A quantum Hall bilayer at total filling 1 of the n = 1 Landau level, with softened Coulomb repulsion

Spin-polarized electrons, half in each of two infinite planes, are confined to the n = 1 Landau level, at total filling ν = 1, with no tunnelling. Lengths are in magnetic lengths ℓ, and energies in e²/ℓ. The Coulomb law is softened over a length 0.8. The pair potential is v(r) = 1/√(r² + 0.64), with transform v̂(k) = 2π exp(−0.8k)/k. The level's form factor is F = 1 − (1/2)x, with x = k². Between the layers it is v_o = v(√(r² + d²)), for separations d = 0.3, 0.8 and 2. We bound ε, the least interaction energy per particle less the uniform mean field, in this projected model.

Bounds are rounded outwards: lower ones and their terms down, and upper ones (the trial states' energies) up. Gaps and percentages come from the printed numbers.

A particle has on average aₘ ≥ 0 partners of relative angular momentum m in its own layer, and bₘ ≥ 0 in the other. The guiding centres Rⱼ have three nonnegative structure factors s = ⟨|Σⱼσⱼ exp(ik·Rⱼ)|²⟩/N, averaged over angles. In s₊, σ = 1 and the mean density's peak is removed; in s₋, σ = ±1 by layer; and in sₓ, σ flips the layer. With [f] = ∫s f exp(−x/2) dx, x = k² and Laguerre's Lₘ(x),

aₘ = 1 − 2(−1)ᵐ + ([Lₘ]₊ + [Lₘ]₋)/2, bₘ = 1 + ([Lₘ]₊ − [Lₘ]₋)/2, [Lₘ]ₓ = (−1)ᵐ(2 − bₘ).

The last relation holds because swapping a pair's labels is, by the statistics, swapping its positions. Likewise aₘ = 0 for even m. With U_± = F²(v̂ ± v̂_o)/(8π), ε = ε₀ + ([U₊]₊ + [U₋]₋)/2, where ε₀ = −½∫(U₊ + U₋) exp(−x/2) dx = −0.264697, rounded down. Since s ≥ 0, any W ≤ U has [W] ≤ [U], and any Y ≥ 0 has [Y] ≥ 0. A certificate is a W whose moment the constraints bound from below. Interval arithmetic proves each inequality for all x > 0.

d = 0.3.
W₊ = 0.0009585L₀ − 0.0000995L₁ + 0.0011265L₂ − 0.0001415L₃ − 0.000071L₄ + 0.000058L₅ − 0.0000885L₆ + 0.0000005L₇ = 0.001743 − 0.0012075x − 0.000461x²/2 + 0.001598x³/6 − 0.001091x⁴/24 + 0.0004625x⁵/120 − 0.000085x⁶/720 − 0.0000005x⁷/5040 ≤ U₊
W₋ = 0.0010265L₀ + 0.0000995L₁ + 0.0007925L₂ + 0.0001415L₃ − 0.000066L₄ − 0.000058L₅ − 0.0000375L₆ + 0.0000005L₇ = 0.001899 − 0.0013335x − 0.000311x²/2 + 0.001435x³/6 − 0.000901x⁴/24 + 0.0002725x⁵/120 − 0.000034x⁶/720 − 0.0000005x⁷/5040 ≤ U₋
Y = 0.000194L₀ − 0.000199L₁ + 0.000111L₂ − 0.000283L₃ + 0.000017L₄ + 0.000116L₅ + 0.000052L₆ − 0.000001L₇ = 0.000007 − 0.000127x + 0.001283x²/2 − 0.00195x³/6 + 0.001342x⁴/24 − 0.000407x⁵/120 + 0.000045x⁶/720 + 0.000001x⁷/5040 ≥ 0

x | 0.1 | 0.5 | 1 | 1.9 | 4.5 | 8.2 | 14.5 | 20
U₊ | 1.099 | 0.222 | 0.055 | 0.0003 | 0.064 | 0.158 | 0.221 | 0.226
W₊ | 0.002 | 0.001 | 0.001 | −0.00006 | 0.003 | 0.024 | 0.098 | −0.606
U₋ | 0.009 | 0.004 | 0.001 | 0.00001 | 0.004 | 0.012 | 0.023 | 0.027
W₋ | 0.002 | 0.001 | 0.001 | 9×10⁻⁶ | 0.003 | 0.012 | 0.023 | −0.063
Y | 4×10⁻⁷ | 0.00007 | 0.0002 | 0.001 | 7×10⁻⁶ | 0.009 | 0.048 | 0.001

So [W₊]₊ + [W₋]₋ − [Y]ₓ = 0.005798 − 0.003486ν + 0.000126b₀ + 0.000445b₂ + 0.000012b₄ + 0.000001b₆ + 0.000001a₇ + 0.000001b₇, and ε ≥ −0.264697 + 0.001156 = −0.263541.

d = 0.8.
W₊ = 0.0035L₀ + 0.0033L₂ + 0.00085L₃ = 0.00765 − 0.00915x + 0.00585x²/2 − 0.00085x³/6 ≤ U₊
W₋ = 0.0034L₀ + 0.0032L₂ + 0.00085L₃ = 0.00745 − 0.00895x + 0.00575x²/2 − 0.00085x³/6 ≤ U₋

x | 0.5 | 1 | 2.1 | 4 | 7 | 10 | 15
U₊ | 0.2023 | 0.0482 | 0.0002 | 0.0382 | 0.1007 | 0.1361 | 0.1572
W₊ | 0.0038 | 0.0013 | 0.00002 | 0.0088 | 0.0383 | 0.0670 | 0.0504
U₋ | 0.0236 | 0.0079 | 0.0001 | 0.0122 | 0.0415 | 0.0654 | 0.0890
W₋ | 0.0037 | 0.0012 | 0.00002 | 0.0086 | 0.0371 | 0.0638 | 0.0420

So [W₊]₊ + [W₋]₋ = 0.0234 − 0.0153ν + 0.0001b₀ + 0.0001b₂ + 0.0017a₃, and ε ≥ −0.26470 + 0.00405 = −0.26065.

d = 2.
W₊ = 0.005695L₀ + 0.005255L₂ + 0.00151L₃ = 0.01246 − 0.01504x + 0.009785x²/2 − 0.00151x³/6 ≤ U₊
W₋ = 0.005675L₀ + 0.005245L₂ + 0.00151L₃ = 0.01243 − 0.01502x + 0.009775x²/2 − 0.00151x³/6 ≤ U₋

x | 0.5 | 1 | 2.1 | 4 | 7 | 9.9 | 15
U₊ | 0.1563 | 0.0353 | 0.0002 | 0.0269 | 0.0731 | 0.1014 | 0.1237
W₊ | 0.0061 | 0.0021 | 0.0001 | 0.0145 | 0.0606 | 0.0989 | 0.0383
U₋ | 0.0696 | 0.0208 | 0.0001 | 0.0236 | 0.0692 | 0.0986 | 0.1224
W₋ | 0.0061 | 0.0020 | 0.0001 | 0.0144 | 0.0605 | 0.0986 | 0.0374

So [W₊]₊ + [W₋]₋ = 0.0377 − 0.02492ν + 0.00002b₀ + 0.00001b₂ + 0.00302a₃, and ε ≥ −0.26470 + 0.00639 = −0.25831.

Upper bounds come from Hartree–Fock states. In a coherent one every electron is in the layers' even superposition, and in a staggered one each layer has its own shifted copy of the pattern.

State | d = 0.3 | d = 0.8 | d = 2
coherent uniform occupation | −0.26131 | −0.2469 | −0.2147
staggered stripes | −0.24779 (period 15.1) | −0.2347 (period 6.4) | −0.2318 (period 5.3)
staggered triangular Wigner crystal | −0.23249 | −0.2319 | −0.2312
staggered square Wigner crystal | −0.23339 | −0.2329 | −0.2322
staggered square crystal of 2-particle bubbles | −0.23618 | −0.2358 | −0.2353

Optimized lower bounds follow, first from the pair constraints up to a given m, and last with one group of them left out.

Constraints | d = 0.3 | d = 0.8 | d = 2 | Time
s ≥ 0 alone | −0.26470 | −0.2647 | −0.2647 | –
m ≤ 1 | −0.26470 | −0.2647 | −0.2647 | 0.09 s
m ≤ 3 | −0.26369 | −0.2606 | −0.2583 | 0.1 s
m ≤ 5 | −0.26369 | −0.2606 | −0.2583 | 0.2 s
m ≤ 7 | −0.26354 | −0.2600 | −0.2583 | 0.2 s
m ≤ 11 | −0.26350 | −0.2600 | −0.2582 | 0.4 s
m ≤ 15 | −0.26350 | −0.2600 | −0.2580 | 0.7 s
m ≤ 19 | −0.26349 | −0.2600 | −0.2580 | 0.8 s
m ≤ 19 without the statistics' zeros | −0.26352 | −0.2602 | −0.2582 | –
m ≤ 18 without aₘ ≥ 0 | −0.26349 | −0.2600 | −0.2582 | –
m ≤ 19 without bₘ ≥ 0 | −0.26350 | −0.2601 | −0.2581 | –
m ≤ 19 without sₓ ≥ 0 | −0.26358 | −0.2600 | −0.2580 | –

With gaps relative to the best trial energy:
At d = 0.3, −0.26349 ≤ ε ≤ −0.26131 (0.83%).
At d = 0.8, −0.2600 ≤ ε ≤ −0.2469 (5.3%).
At d = 2, −0.2580 ≤ ε ≤ −0.2353 (9.6%), so the coherent uniform state (Halperin's 111) isn't the ground state.

The first amplitudes at the relaxations' optima are uncertified, and 0 means under 0.0005.

m | 0 | 1 | 2 | 3 | 4 | 5 | 6 | 7
pseudopotential Vₘ in a layer | 0.456 | 0.372 | 0.335 | 0.287 | 0.251 | 0.225 | 0.205 | 0.190
d = 0.3, Vₘ across | 0.448 | 0.368 | 0.331 | 0.285 | 0.250 | 0.224 | 0.205 | 0.190
d = 0.3, aₘ | 0 | 1.53 | 0 | 0.39 | 0 | 3.45 | 0 | 3.30
d = 0.3, bₘ | 0 | 2.47 | 0 | 3.61 | 0 | 0.55 | 0.002 | 0.69
d = 0.8, Vₘ across | 0.411 | 0.347 | 0.310 | 0.272 | 0.242 | 0.219 | 0.201 | 0.187
d = 0.8, aₘ | 0 | 1.56 | 0 | 0.04 | 0 | 4.32 | 0 | 2.82
d = 0.8, bₘ | 0.24 | 2.15 | 0 | 3.39 | 0.46 | 0 | 0 | 0.81
d = 2, Vₘ across | 0.311 | 0.278 | 0.253 | 0.231 | 0.213 | 0.197 | 0.185 | 0.174
d = 2, aₘ | 0 | 1.49 | 0 | 0 | 0 | 5.08 | 0 | 1.71
d = 2, bₘ | 0.92 | 1.40 | 0 | 1.89 | 1.72 | 0 | 0 | 1.35